Whole electrons as constraints: Mg₂O as the Mg1–O bond stretches, (8e, 8o)

The model geometry is linear, with these bond lengths in Å: each Mg–O 1.81. From there Mg1–O is set to r = 1.81, 3.6, 4.5 and 5.8 Å, the pieces moving rigidly. At each point H is the Coulomb Hamiltonian of 8 electrons in the 8 active orbitals of a ¹A₁ CASSCF/cc-pVDZ solution, with 12 inner orbitals (8 a₁, 2 b₁, 2 b₂) kept full. This finite model is defined by its integrals in double precision, and its lower bounds say nothing about the continuum.

The active orbitals are rotated to diagonalize their Löwdin population on one side of the bond, A (Mg1), assigned to A if that exceeds ½, and made natural within each side. At 5.8 Å, A has orbitals 1 and 2 of these (C2v labels), where outer means beyond the valence shells:
1 (a₁): Mg1 3sσ
2 (a₁): Mg1 3pσ
3 (b₁): O 2pπ
4 (b₂): O 2pπ
5 (a₁): σ(Mg2–O); O 2p 56%, Mg2 3s 40%
6 (a₁): σ*(Mg2–O); Mg2 3s 47%, O 2p 43%
7 (b₁): partly outer O pπ
8 (b₂): partly outer O pπ

E(r) is H's lowest singlet eigenvalue, in millihartree (mEh) from −474.235 hartree, and the stretching energy is E(5.8 Å) − E(1.81 Å). Do the density-matrix lower bounds share out fractions of an electron, and what does it buy to forbid that?

Energy bounds are rounded outwards (lower ones down, upper ones up). The gaps and percentages that follow come from the printed numbers.

⟨H⟩ is linear in the one- and two-electron density matrices (the moments), so its minimum under conditions that every state obeys is a lower bound, here certified in interval arithmetic. The minimizing moments are called the optimum. With annihilators a, occupations n = a†a and their total N, ⟨B†B⟩ ≥ 0 for any linear combination B of monomials aa (D), a†a† (Q) or a†a (G). For aaa (T1) or a†aa (T2), the three-electron terms cancel in ⟨B†B + BB†⟩ ≥ 0. The moments are spin-invariant, and obey the sum rules ⟨X(N − 8)⟩ = ⟨XS_z⟩ = 0 for X = 1 or a†a.

A count K, meaning a sum of occupations with integer coefficients, has integer eigenvalues, so ⟨(K − j)(K − j − 1)⟩ ≥ 0 for every whole j. This cut is linear in the moments. It says that if ⟨K⟩ has the fractional part f, then K's variance is at least f(1 − f), where G only asks for 0.

Full CI gives a numerically exact trial state Ψ, and a stretching energy of 128.576 mEh. Each lower bound below is followed by its gap to the trial energy, as a share of that. N_A counts the active electrons on A, and is listed by its mean and variance (rounded and uncertified). A ! marks a variance that no state could have.
r | E ≤ | N_A in Ψ | E ≥ by DQG | its N_A | E ≥ by DQG+T1+T2 | its N_A
1.81 Å | 0.206 | 1.032, 0.040 | −3.67 (3.0%) | 1.038, 0.045 | −0.182 (0.30%) | 1.032, 0.040
3.6 Å | 126.338 | 1.996, 0.018 | 114.68 (9.1%) | 1.986, 0.021 | 125.588 (0.58%) | 1.996, 0.018
4.5 Å | 128.285 | 2.001, 0.002 | 118.25 (7.8%) | 1.996, 0.003 | 127.635 (0.51%) | 2.001, 0.002
5.8 Å | 128.782 | 2.000, 0.000 | 119.12 (7.5%) | 1.998, 0.000 ! | 128.161 (0.48%) | 2.000, 0.000
So at 5.8 Å, DQG shares the charge between the sides as no state or mixture of states could. (A's number of orbitals is 2 at 5.8 Å but 1 at 1.81 Å, which shifts N_A between rows by itself.)

At 5.8 Å, Ψ has the leading weights |20222000⟩ 0.796, |20220200⟩ 0.128, |02222000⟩ 0.031, |20112011⟩ 0.0079 (digits are occupations), and the mean occupations 1.93, 0.07, 1.97, 1.97, 1.71, 0.29, 0.03, 0.03. The DQG optimum has 1.92, 0.08, 1.95, 1.95, 1.71, 0.32, 0.04, 0.04. A search over coefficients 0 and ±1 now adds, at first one at a time, cuts that are violated by over 0.001 (n with no arrow counts both spins). Each line describes the optimum under the cuts above it, only the first few are shown, and a sum marked ≈ was taken before rounding. From DQG, each line's cut is the best of up to six tried, except an opening one for N_A.

From DQG, where E ≥ 119.12:
K = N_A = n₁ + n₂ has the mean 1.9981 and the variance 0.0004, below 0.9981×0.0019 = 0.0019 (in Ψ, 2.0001 and 0.0001). Imposing ⟨(K − 1)(K − 2)⟩ ≥ 0 gives E ≥ 119.15, with 0.3% of the gap closed.
K = n₁↑ + n₆↑ + n₇↑ + n₈↑ has the mean 1.158 and the variance 0.102, below 0.158×0.842 = 0.133 (in Ψ, 1.143 and 0.203). Imposing ⟨(K − 1)(K − 2)⟩ ≥ 0 gains next to nothing.
K = n₅ + n₆ has the mean 2.024 and the variance 0.005, below 0.024×0.976 = 0.023 (in Ψ, 2.002 and 0.006). Imposing ⟨(K − 2)(K − 3)⟩ ≥ 0 gives E ≥ 119.46, with 3.5% of the gap closed so far.
K = n₃↓ + n₄↓ + n₅↓ + n₇↓ + n₈↓ − n₁↓ − n₂↓ has the mean 1.841 and the variance 0.119, below 0.841×0.159 = 0.134 (in Ψ, 1.853 and 0.126). Imposing ⟨(K − 1)(K − 2)⟩ ≥ 0 gives E ≥ 119.56, with 4.6% of the gap closed so far.
K = n₃ + n₄ + n₅↓ + n₆ + n₇ + n₈ − n₁ − n₂ has the mean 3.146 and the variance 0.114, below 0.146×0.854 = 0.125 (in Ψ, 3.146 and 0.125). Imposing ⟨(K − 3)(K − 4)⟩ ≥ 0 gives E ≥ 119.67, with 5.7% of the gap closed so far.

At 3.6 Å, the orbitals are 1 [Mg1 3sσ, a₁], 2 [Mg1 3pσ, a₁], 3 [O 2pπ, b₁], 4 [O 2pπ, b₂], 5 [σ(Mg2–O), a₁], 6 [σ*(Mg2–O), a₁], 7 [partly outer π, b₁] and 8 [partly outer π, b₂], with the first 2 on A. Ψ has the leading weights |20222000⟩ 0.792, |20220200⟩ 0.115, |02222000⟩ 0.027, |10222100⟩ 0.0092, and the mean occupations 1.92, 0.08, 1.97, 1.97, 1.72, 0.28, 0.03, 0.03. The DQG optimum has 1.90, 0.09, 1.94, 1.94, 1.72, 0.33, 0.04, 0.04.

From DQG, where E ≥ 114.68:
K = n₁↓ + n₂ + n₅ + n₆ has the mean 0.949 + 0.088 + 1.718 + 0.328 ≈ 3.083 and, from its terms' variances and covariances, the variance 0.049 + 0.152 + 0.460 + 0.464 + 2(−0.074 + 0.024 − 0.021 − 0.056 + 0.031 − 0.446) ≈ 0.042, below 0.083×0.917 = 0.076 (in Ψ, 3.042 and 0.044). Imposing ⟨(K − 3)(K − 4)⟩ ≥ 0 gives E ≥ 114.76, with 0.7% of the gap closed.
K = n₃ + n₄ + n₇ + n₈↑ has the mean 3.949 and the variance 0.036, below 0.949×0.051 = 0.048 (in Ψ, 3.981 and 0.022). Imposing ⟨(K − 3)(K − 4)⟩ ≥ 0 gives E ≥ 115.04, with 3.1% of the gap closed so far.
K = n₁↑ + n₂↑ + n₆↑ has the mean 1.1567 and the variance 0.1238, below 0.1567×0.8433 = 0.1321 (in Ψ, 1.1391 and 0.1198). Imposing ⟨(K − 1)(K − 2)⟩ ≥ 0 gives E ≥ 115.13, with 3.9% of the gap closed so far.
K = n₃↑ + n₄↑ + n₇↑ + n₈↑ − n₇↓ has the mean 1.9635 and the variance 0.0279, below 0.9635×0.0365 = 0.0352 (in Ψ, 1.9821 and 0.0214). Imposing ⟨(K − 1)(K − 2)⟩ ≥ 0 gives E ≥ 115.28, with 5.1% of the gap closed so far.
K = n₁ + n₂ + n₅↑ has the mean 2.8481 and the variance 0.1189, below 0.8481×0.1519 = 0.1288 (in Ψ, 2.8580 and 0.1291). Imposing ⟨(K − 2)(K − 3)⟩ ≥ 0 gives E ≥ 115.38, with 6.0% of the gap closed so far.

The lower bounds after up to 67 such cuts each (at most 12 a round), with the share of each gap that the cut for N_A alone closes, and that all of them close (– if the search found none violated by over 0.001 at the start, or there was no gap):
r | DQG and cuts | N_A alone | all cuts | DQG+T1+T2 and cuts | N_A alone | all cuts
1.81 Å | −3.23 (2.7%) | – | 11% | −0.182 (0.30%) | – | –
3.6 Å | 115.58 (8.4%) | – | 7.7% | 125.588 (0.58%) | – | –
4.5 Å | 119.17 (7.1%) | 0.1% (E ≥ 118.26) | 9.2% | 127.635 (0.51%) | – | –
5.8 Å | 120.10 (6.8%) | 0.3% (E ≥ 119.15) | 10% | 128.161 (0.48%) | – | –

At 5.8 Å, DQG with cuts (17 s, the whole search included) is still looser than DQG+T1+T2 without (3.9 s). In this orbital space the stretching energy is at least 119.12 − 0.206 = 118.914 mEh by DQG, and at least 128.161 − 0.206 = 127.955 by DQG+T1+T2.